Magnetization steps of spins 1/2 on a 12-site fragment of the face-centred cubic lattice

All 12 sites have spin s = 1/2. H = Σ J Sᵢ·Sⱼ over 19 bonds:
J = 1 on 1–5, 2–5, 2–6, 3–4, 3–7, 3–8, 4–7, 4–8, 5–6, 5–9, 5–10, 6–7, 6–9, 6–10, 7–8, 7–11, 8–11, 8–12, 9–10
Bound the lowest energy E(S) of each total spin. With M the total Sᶻ, which M are provably the ground state's in H − hM?

Bounds on E(S) are rounded outwards (lower ones down, upper ones up), and the largest ε is rounded up. Gaps, steps and percentages come from the printed numbers.

The polarized state has E(6) = 19×0.25 = 4.75. A magnon Σ uᵢS⁻ᵢ lowers this by ε if εuᵢ = Σⱼ J sⱼ(uᵢ − uⱼ). Here Σⱼ J sⱼ is 0.5 on {1,12}, 1 on {2,11}, 1.5 on {3,4,9,10} and 2.5 on {5,6,7,8}, which leads to ε(ε − 1/2)(ε − 1)²(ε − 2)²(ε − 5/2)(ε − 3)(ε⁴ − 7ε³ + (57/4)ε² − 7ε + 5/8) = 0. The largest ε is the top root of ε⁴ − 7ε³ + (57/4)ε² − 7ε + 5/8, just under 3.3856. Magnons are bosons whose hard cores and SᶻSᶻ repulsion (J > 0) only raise the energy, so E(6 − k) ≥ 4.75 − 3.3856k, and ε is the saturation field.

For S = 3, split H − (239/102)M into solvable pieces, whose minima add up to a lower bound. S(A) sums the spins on the sites A, and a ⊗ b → c gives the sizes of two spins and of their sum. M′ is a piece's own M:
  (20/51) S₃·S₄ − (20/51)M′ is least at 1/2 ⊗ 1/2 → 0: (20/51)×(−3/4) − (20/51)×0 = −5/17; likewise S₉·S₁₀
  (43/51) S₆·S₇ − (67/102)M′ is least at 1/2 ⊗ 1/2 → 0: (43/51)×(−3/4) − (67/102)×0 = −43/68
  (11/51) S₅·S(1,2) − (11/34)M′ is least at 1/2 ⊗ 1 → 1/2: (11/51)×(−1) − (11/34)×(1/2) = −77/204; likewise S₈·S(11,12)
  (8/51) S₅·S(1,9) − (4/17)M′ is least at 1/2 ⊗ 1 → 1/2: (8/51)×(−1) − (4/17)×(1/2) = −14/51; likewise S₅·S(1,10), S₈·S(3,12) and S₈·S(4,12)
  (4/17) S₅·S(1,2,9) − (8/17)M′ is least at 1/2 ⊗ 3/2 → 1: (4/17)×(−5/4) − (8/17)×1 = −13/17; likewise S₅·S(1,2,10), S₈·S(3,11,12) and S₈·S(4,11,12)
  (5/17) S₆·S(2,9) − (15/34)M′ is least at 1/2 ⊗ 1 → 1/2: (5/17)×(−1) − (15/34)×(1/2) = −35/68; likewise S₆·S(2,10), S₇·S(3,11) and S₇·S(4,11)
  (4/51) S₆·S(5,7) is least at 1/2 ⊗ 1 → 1/2: (4/51)×(−1) = −4/51; likewise S₇·S(6,8)
  (5/51) S₆·S(2,9,10) − (10/51)M′ is least at 1/2 ⊗ 3/2 → 1: (5/51)×(−5/4) − (10/51)×1 = −65/204; likewise S₇·S(3,4,11)
  (8/51) S(2,5,6)² is least at spin 1/2: (8/51)×(3/4) = 2/17; likewise S(7,8,11)²
  (31/102) S(3,4,7,8)² − (31/51)M′ is least at spin 0: (31/102)×0 − (31/51)×0 = 0; likewise S(5,6,9,10)²
Bonds in several pieces get their full J: 2×4/17 + 11/51 + 2×8/51 = 1 on 1–5; 16/51 + 2×4/17 + 11/51 = 1 on 2–5; 16/51 + 2×5/17 + 5/51 = 1 on 2–6; 31/51 + 20/51 = 1 on 3–4; 31/51 + 5/17 + 5/51 = 1 on 3–7; 31/51 + 4/17 + 8/51 = 1 on 3–8; 31/51 + 16/51 + 4/51 = 1 on 5–6; 43/51 + 2×4/51 = 1 on 6–7 (and bonds equivalent by symmetry). The pieces' fields total 2×8/17 + 11/34 + 2×4/17 = 59/34 on 1, 12; 2×8/17 + 2×15/34 + 11/34 + 10/51 = 239/102 on 2, 11; 31/51 + 8/17 + 15/34 + 20/51 + 4/17 + 10/51 = 239/102 on 3, 4, 9, 10; 31/51 + 2×8/17 + 11/34 + 2×4/17 = 239/102 on 5, 8; 67/102 + 31/51 + 2×15/34 + 10/51 = 239/102 on 6, 7. The field missing on single spins costs at most 2×(31/51)×(1/2) = 31/51. Subtract the squares' s(s+1) terms, 43/17. The sum is −2×5/17 − 43/68 − 2×77/204 − 4×14/51 − 4×13/17 − 4×35/68 − 2×4/51 − 2×65/204 + 2×2/17 − 31/51 − 43/17 = −2425/204, so at M = S, E(S) ≥ −2425/204 + (239/102)S.

A moment bound minimizes ⟨H⟩ requiring only ⟨O†O⟩ ≥ 0 for spin polynomials O of a given degree (at degree 3, scalars and vectors on connected sites), and that S² acts as S(S+1) in the moments used. From degree 2 it also uses two facts about a sector's lowest state: ⟨[H, Sᵢ·Sⱼ×Sₖ]⟩ = 0, and ⟨[O, [H, O]]⟩ ≥ 0 for O = Σ c Sᵢ·Sⱼ. At S = 3 the sizes are 26 (<0.1 s), 430 (0.5 s) and 1111 (1 s) moments. Certified bounds on E(S), with the pieces retuned for each S:
S | multiplets | magnons ≥ | pieces ≥ | degree 1 ≥ | degree 2 ≥ | degree 3 ≥ | trial ≤
5 | 11 | 1.364 | 1.035 | −5.394 | 1.362 | 1.364 | 1.365
4 | 54 | −2.022 | −2.417 | −7.069 | −1.450 | −1.422 | −1.420
3 | 154 | −5.407 | −4.858 | −7.776 | −3.566 | −3.543 | −3.541
2 | 275 | −8.793 | −6.250 | −8.057 | −4.561 | −4.545 | −4.543
1 | 297 | −12.178 | −6.250 | −8.192 | −4.704 | −4.639 | −4.632
0 | 132 | −15.564 | −6.250 | −8.251 | −4.721 | −4.670 | −4.668

Relative to the spectrum's width, about 4.75 + 4.668 = 9.418, the worst gaps to the trial energies are 116% for magnons (at S = 0), 18% for pieces (at S = 2), 72% for degree 1 (at S = 5), 0.76% for degree 2 (at S = 1) and 0.074% for degree 3 (at S = 1).

M = S is lowest wherever its trial energy − hS is below the lower bound − hS′ of every other spin S′. That proves these steps below saturation:
  M = 0 between h = 0 and −4.639 + 4.668 = 0.029
  M = 1 between h = −4.632 + 4.67 = 0.038 and −4.545 + 4.632 = 0.087
  M = 2 between h = −4.543 + 4.639 = 0.096 and −3.543 + 4.543 = 1
  M = 3 between h = −3.541 + 4.545 = 1.004 and −1.422 + 3.541 = 2.119
  M = 4 between h = −1.42 + 3.543 = 2.123 and 1.364 + 1.42 = 2.784
  M = 5 between h = 1.365 + 1.422 = 2.787 and 4.75 − 1.365 = 3.385
The widest of these, at 1/2 of the full M, spans 33% of the saturation field.